Boundary terms in a cluster bound for the Hubbard model on a two-dimensional net with four-rings and two sites per cell at n = 1

Spin-½ electrons move on an infinite two-dimensional lattice with sites A and B in each cell. Each cell's bonds, with the far end's cell offset in brackets, are of two types:
  α: A–B, A–B(0,1)
  β: B–B(1,0), B–B(1,1)
Coordination numbers are 2 for A, and 6 for B.

  H = −Σ_bonds t T_ij + Σ_sites (U/2) q_i²,

with T_ij = Σ_σ (c†_iσ c_jσ + h.c.) and q_i = n_i − 1. Here t = 1 and U = 3. There is n = 1 electron per site, and e is the ground-state energy per site.

Take the cluster A00 B00 B01 A10 B11, with sites numbered 1 to 5 in that order. Sites are named by position, so B10 is site B of cell (1,0). Which equalities between the means of equivalent operators raise its lower bound on e most, starting from equal weights?

Bounds are rounded outwards (lower ones down, upper ones up). Gaps and percentages come from the printed numbers.

Averaging a ground state over the lattice's symmetries keeps its energy and gives equivalent terms equal means. So if a cluster operator h has the same total coefficient, for each type of term, as one cell of H, then 2e = ⟨h⟩, which is at least the lowest level λ of h over all sectors of particle number and Sᶻ. Particle–hole symmetry makes a chemical potential unnecessary. A cluster's means refer to the lowest state of h, or to a mixture if there are several. The cluster has the bonds α 12 13 45, β 25 35. Equal weights give
  h = −(2/3)(T_12 + T_13 + T_45) − (T_25 + T_35) + 0.75(q_1² + q_4²) + 0.5(q_2² + q_3² + q_5²),
and e ≥ −1.5872. The largest sector has 100 states. Some of the means that should agree are (uncertified)
  q_1² 0.269, q_4² 0.227;
  q_2² 0.295, q_3² 0.295, q_5² 0.411;
  T_12 0.922, T_13 0.922, T_45 1.250.

Upper bounds come from trial states. Uncorrelated sites, filled at random so as to minimize just the on-site terms, have energy 0. A Hartree–Fock state in a doubled cell (local spins up to 0.36, hardly any net spin) gives e ≤ −0.8914. Separate strips holding 5/6 of the bonds, in matrix-product states of bond dimension 120, give e ≤ −0.8500. A gap is the distance from a lower bound to −0.8914, relative to the energy 0.8914 gained over the uncorrelated sites.

If operators F and G are equivalent in the lattice, a multiple of F − G may be added to h, and the best one forces ⟨F⟩ = ⟨G⟩. We write S_i for the spin at i, X_ij = Σ_σ (c†_iσ c_jσ + h.c.)(n_i,−σ − ½), Y_ij = Σ_σ (c†_iσ c_jσ + h.c.)(n_i,−σ − n_j,−σ)², S_ij = ½ c†_i σ c_j + h.c. (σ being the Pauli matrices) and R_kij = c†_k↑ c†_k↓ (c_i↓ c_j↑ + c_j↓ c_i↑) + h.c. For the five types of operator whose means disagree most, among simple ones on up to three orbitals, imposing just the most violated relation gives
  T_45 − T_13, with mean 0.328: e ≥ −1.5761;
  Y_45 − Y_13, with mean 0.310: e ≥ −1.5785;
  S_4·S_15 − S_1·S_24, with mean 0.185: e ≥ −1.5755;
  q_1² T_45 − q_4² T_12, with mean 0.160: e ≥ −1.5727;
  q_2² T_14 − q_5² T_14, with mean 0.139: e ≥ −1.5736.
Each step below makes such trials and keeps the best, reoptimizing all coefficients. An arrow is a translation, and ~ another symmetry.
step | F | G | their sites | ⟨F⟩, ⟨G⟩ before | both after | lower bound | its rise as a share of the starting gap
1 | q_1² T_45 | q_4² T_12 | A00 A10 B11 ~ A10 A00 B00 | 0.408, 0.248 | 0.353 | −1.5727 | 2.1%
2 | T_45 | T_13 | A10 B11 → A00 B01 | 1.288, 0.716 | 1.025 | −1.5395 | 4.8%
3 | T_45 | T_12 | A10 B11 ~ A00 B00 | 1.025, 0.587 | 0.827 | −1.5224 | 2.5%
4 | q_5² | q_2² | B11 → B00 | 0.377, 0.285 | 0.346 | −1.5086 | 2.0%
5 | q_1² T_25 | q_4² T_25 | A00 B00 B11 ~ A10 B00 B11 | 0.190, 0.096 | 0.161 | −1.5007 | 1.1%
6 | X_15 | X_42 | A00 B11 ~ A10 B00 | 0.182, 0.068 | 0.177 | −1.4913 | 1.4%
7 | X_51 | X_24 | B11 A00 ~ B00 A10 | 0.126, −0.010 | 0.104 | −1.4780 | 1.9%
8 | q_2² T_35 | q_3² T_25 | B00 B01 B11 ~ B01 B00 B11 | 0.304, 0.216 | 0.270 | −1.4729 | 0.7%
9 | Y_25 | Y_35 | B00 B11 ~ B01 B11 | 0.905, 0.702 | 0.792 | −1.4695 | 0.5%
10 | S_4·S_15 | S_1·S_24 | A10 A00 B11 ~ A00 B00 A10 | 0.416, 0.332 | 0.317 | −1.4671 | 0.3%
11 | S_2·S_15 | S_5·S_24 | B00 A00 B11 ~ B11 B00 A10 | −0.004, −0.133 | −0.089 | −1.4630 | 0.6%
12 | q_5² S_1·S_3 | q_2² S_4·S_5 | B11 A00 B01 ~ B00 A10 B11 | −0.042, −0.059 | −0.051 | −1.4618 | 0.2%
13 | S_2·S_5 | S_3·S_5 | B00 B11 ~ B01 B11 | −0.165, −0.190 | −0.172 | −1.4606 | 0.2%
14 | q_1² | q_4² | A00 → A10 | 0.223, 0.211 | 0.217 | −1.4594 | 0.2%
15 | R_124 | R_415 | A00 B00 A10 ~ A10 A00 B11 | −0.100, −0.114 | −0.104 | −1.4588 | 0.1%

At step 7 the largest mismatch, 0.154 between Y_25 and Y_35, would have gained 0.0019, against 0.0133 for the one kept. Steps 1, 5, 6, 7, 8, 9, 10, 11, 12, 13 and 15 bring in operators that h did not contain. Rounded to three decimals, the final certificate adds to h
  −0.004(q_1² T_45 − q_4² T_12) + 0.228(T_45 − T_13) + 0.166(T_45 − T_12) + 0.64(q_5² − q_2²) + 0.126(q_1² T_25 − q_4² T_25) + 0.203(X_15 − X_42) + 0.264(X_51 − X_24) + 0.261(q_2² T_35 − q_3² T_25) + 0.137(Y_25 − Y_35) + 0.177(S_4·S_15 − S_1·S_24) + 0.256(S_2·S_15 − S_5·S_24) + 0.281(q_5² S_1·S_3 − q_2² S_4·S_5) + 0.207(S_2·S_5 − S_3·S_5) + 0.372(q_1² − q_4²) + 0.19(R_124 − R_415).
With 0, 1, 2, … electrons the lowest levels are about 3.00, 0.27, −2.10, −2.65, −2.918, −2.918, −2.918, −2.65, −2.10, 0.27, 3.00. The proved minimum gives e ≥ −2.9176/2 = −1.4588.

Optimizing the weights of H's terms imposes 6 relations and gives −1.4843. Whole families, with P_ij = c†_i↑ c†_i↓ c_j↓ c_j↑ + h.c., add to that:
family | more relations | lower bound | share of that gap closed
+ X_ij | 3 | −1.4698 | 2.4%
+ q_k² S_i·S_j | 11 | −1.4731 | 1.9%
+ q_k² T_ij | 8 | −1.4745 | 1.7%
+ P_ij | 4 | −1.4751 | 1.6%
+ S_k·S_ij | 3 | −1.4752 | 1.5%
+ q_i q_j | 4 | −1.4773 | 1.2%
+ S_i·S_j | 4 | −1.4790 | 0.9%
+ R_kij | 3 | −1.4800 | 0.7%
+ q_k T_ij | 3 | −1.4812 | 0.5%
+ q_i² q_j² | 4 | −1.4830 | 0.2%
+ the families on up to two orbitals together | 22 | −1.4592 | 4.2%
+ the families on up to three orbitals together | 50 | −1.4511 | 5.6%
The first eight families' largest mismatches at the optimized weights are X_15 0.178 against X_42 0.035; q_5² S_1·S_2 −0.039 against q_2² S_4·S_5 −0.082; q_2² T_45 0.291 against q_5² T_13 0.214; P_12 0.085 against P_45 0.060; S_4·S_15 0.430 against S_1·S_24 0.234; q_4 q_5 −0.060 against q_1 q_2 −0.085; S_1·S_3 −0.184 against S_4·S_5 −0.278; R_215 0.213 against R_524 0.177.
The family Y_ij, with three relations, gains next to nothing alone and has no row. The last row took 1 s from a warm start, and the 15 chosen relations reach 94% of its gain over their starting point.

The gap 0.5597 of the best bound splits among the terms of H by the difference of their uncertified means:
term | coefficient per site | mean in the bound | in the best trial state | part of the gap
q_i² on A | 0.75 | 0.2137 | 0.2345 | 0.0156
q_i² on B | 0.75 | 0.3599 | 0.3779 | 0.0135
T_ij on α bonds | −1 | 0.8243 | 0.8217 | 0.0026
T_ij on β bonds | −1 | 1.0570 | 0.5290 | 0.5280

Result: −1.4511 ≤ e ≤ −0.8914, a gap of 63%. The lower bound comes from adding the families on up to three orbitals together, by a separate certificate that is not shown.